An acceptor in a spherical valence band without spin–orbit coupling

The Luttinger parameters are γ₁ = 1 and γ₂ = γ₃ = 0.2. With spin-1 matrices J, in effective atomic units, H = 0.9p² − 0.6(p·J)² − 1/r. Enclose E, the lowest level with total angular momentum F = 1 and even parity, in the 3D continuum.

Bounds are rounded outwards (lower ones down, upper ones up), and each ε up to which W ≥ 0 is proved is rounded down. Gaps and percentages come from the printed numbers.

The bands' inverse masses are 0.6 and 1.8. The kinetic energy is ½p·Gp for a 9×9 matrix G, whose symmetric choice has eigenvalues 0 (×3), 1.2 (×5) and 3. The momenta commute, so 0.6iε_abc J_c can be added to G_ab for free, which makes them 0.6 (×8) and 4.2.

The kinetic energy is at least 0.3p², and the sector's lowest Coulomb level has n = 1, so E ≥ −1/(2·0.6·1²) ≥ −0.8334. From above, the trial function e^(−λr) with nℓ = 1s has ⟨H⟩ = 0.5λ² − λ, and λ = 1 gives E ≤ −0.5.

To prove E ≥ ε, show that H − ε has no negative eigenvalue. For a share t of the kinetic energy, write H − ε = [t(p² + λ²)/2 − 1/r] + W. The bracket is diagonal in the Sturmians, which are Coulomb functions with the common exponent λ and ⟨1/r⟩ = 1. Its entries are tλn − 1, with n = radial nodes + ℓ + 1, so only the first few are negative. W is a sum of squares ‖Xψ‖². Projecting each Xψ on a few Sturmians can only lower it, and leaves a finite matrix (Bazley–Fox).

Take t = 0.59, λ = 1.5 and ε = −0.6638, so that W = ½p·(G − 0.59)p + 0.00005. Drop the last term, which is positive. Let c₁ to c₁₀ be ψ's coefficients on (nℓ) = 1s, 2s, 3s, 3d, 4s, 4d, 5s, 5d, 6s, 6d. The bracket is nonnegative on all others, and on these it gives
  −0.115c₁² + 0.77c₂² + 1.655c₃² + 1.655c₄² + 2.54c₅² + 2.54c₆² + 3.425c₇² + 3.425c₈² + 4.31c₉² + 4.31c₁₀².
Projected on n ≤ 5, the term in p·(G − t)p adds
  0.2987(c₁ + (31√2/68)c₂ − (3√3/34)c₃ + 2.334c₄ − (4/17)c₅ + 1.270c₆ − (5√5/34)c₇ + 0.8488c₈ − (5√6/68)c₉ + 0.4158c₁₀)²
  + 0.4206(c₂ + (25√6/93)c₃ − 0.2873c₄ − (8√2/31)c₅ + 1.970c₆ − (5√10/31)c₇ + 1.317c₈ − (5√3/31)c₉ + 0.6450c₁₀)²
  + 0.4960(c₃ − (8√5/41)c₄ + (3√3/10)c₅ − 0.3206c₆ − (√15/5)c₇ + (8√105/41)c₈ − (3√2/10)c₉ + 0.9795c₁₀)²
  + 0.06603(c₄ + 0.3920c₆ − 0.04338c₈ − 0.02125c₁₀)²
  + 0.4613(c₅ − (8√10/41)c₆ − (√6/3)c₉ + 1.885c₁₀)²
  + 0.07439(c₆ + 0.4460c₈ − 0.05421c₁₀)²
  + 0.07387(c₈ + (√6/4)c₁₀)²
  + 0.04409(c₁₀)².
The sum has the diagonal 0.184, 1.31, 2.34, 3.48, 3.21, 4.97, 3.86, 6.44, 4.75, 6.72. Eliminating c₁₀ down to c₁ gives the pivots 6.72, 4.60, 6.08, 3.65, 4.74, 2.92, 3.36, 1.98, 1.02, 0.021. With no negative pivots, E ≥ −0.6638.

Now every square is projected on n ≤ N + 1. The upper bound is Rayleigh–Ritz's on n ≤ N, with its own λ, and both are checked in interval arithmetic.
N | functions | λ | t | lower | upper | gap/binding | seconds, given λ
1 | 1 | 1.5 | 0.58 | −0.661 | −0.50 | 0.25 | 0.09
2 | 2 | 1.4 | 0.598 | −0.650 | −0.50 | 0.24 | 0.09
3 | 4 | 1.4 | 0.598 | −0.6408 | −0.6264 | 0.023 | 0.1
5 | 8 | 1.4 | 0.59 | −0.6369 | −0.6328 | 0.0065 | 0.09
7 | 12 | 1.4 | 0.59 | −0.6355 | −0.63371 | 0.0028 | 0.1
10 | 18 | 1.4 | 0.59 | −0.63468 | −0.63401 | 0.0011 | 0.1
14 | 26 | 1.4 | 0.59 | −0.63437 | −0.634111 | 4.1e-4 | 0.1
20 | 38 | 1.4 | 0.59 | −0.634225 | −0.6341316 | 1.5e-4 | 0.1
28 | 54 | 1.4 | 0.59 | −0.634171 | −0.6341350 | 5.7e-5 | 0.1
40 | 78 | 1.4 | 0.59 | −0.634149 | −0.6341356 | 2.1e-5 | 0.2
56 | 110 | 1.4 | 0.59 | −0.6341407 | −0.6341357 | 7.9e-6 | 0.4
80 | 158 | 1.4 | 0.59 | −0.6341376 | −0.6341357 | 3.0e-6 | 0.6
The binding energy obeys 0.6341357 ≤ −E ≤ 0.6341376, and relative gaps use its lower end. The earlier lower bounds fall short of the best upper one by 31% (heaviest mass) and 4.7% (the worked projection).

At N = 40 and λ = 1.4, a small t leaves more Sturmians with tλn < 1, and a large t makes W ≥ 0 fail sooner:
t | 1/(tλ) | W ≥ 0 is proved up to ε = | lower
0.06 | 11.9 | −0.0588 | −0.63497
0.1 | 7.14 | −0.0980 | −0.63452
0.3 | 2.38 | −0.2940 | −0.634215
0.59 | 1.21 | −0.5782 | −0.634149

The best Ritz function's moments (uncertified), with the first trial's in brackets, are ⟨1/r⟩ ≈ 1.27 (1.00), ⟨r⟩ ≈ 1.22 (1.50) and ⟨p²⟩ ≈ 1.87 (1.00). The weights of ℓ = 0 and 2 are 0.9205 and 0.0795.

Other levels, bounded the same way:
sector | level | lower | upper | level − E ≥ | ≤
F = 2, odd | 1 | −0.15601 | −0.15599 | 0.47812 | 0.47815
F = 3, even | 1 | −0.07056 | −0.07055 | 0.56357 | 0.56359

Varying a factor on γ₂ and γ₃:
factor | binding at least | at most
0.3 | 0.51189 | 0.51193
0.6 | 0.54625 | 0.54631
0.9 | 0.60654 | 0.60657
1 | 0.63413 | 0.63414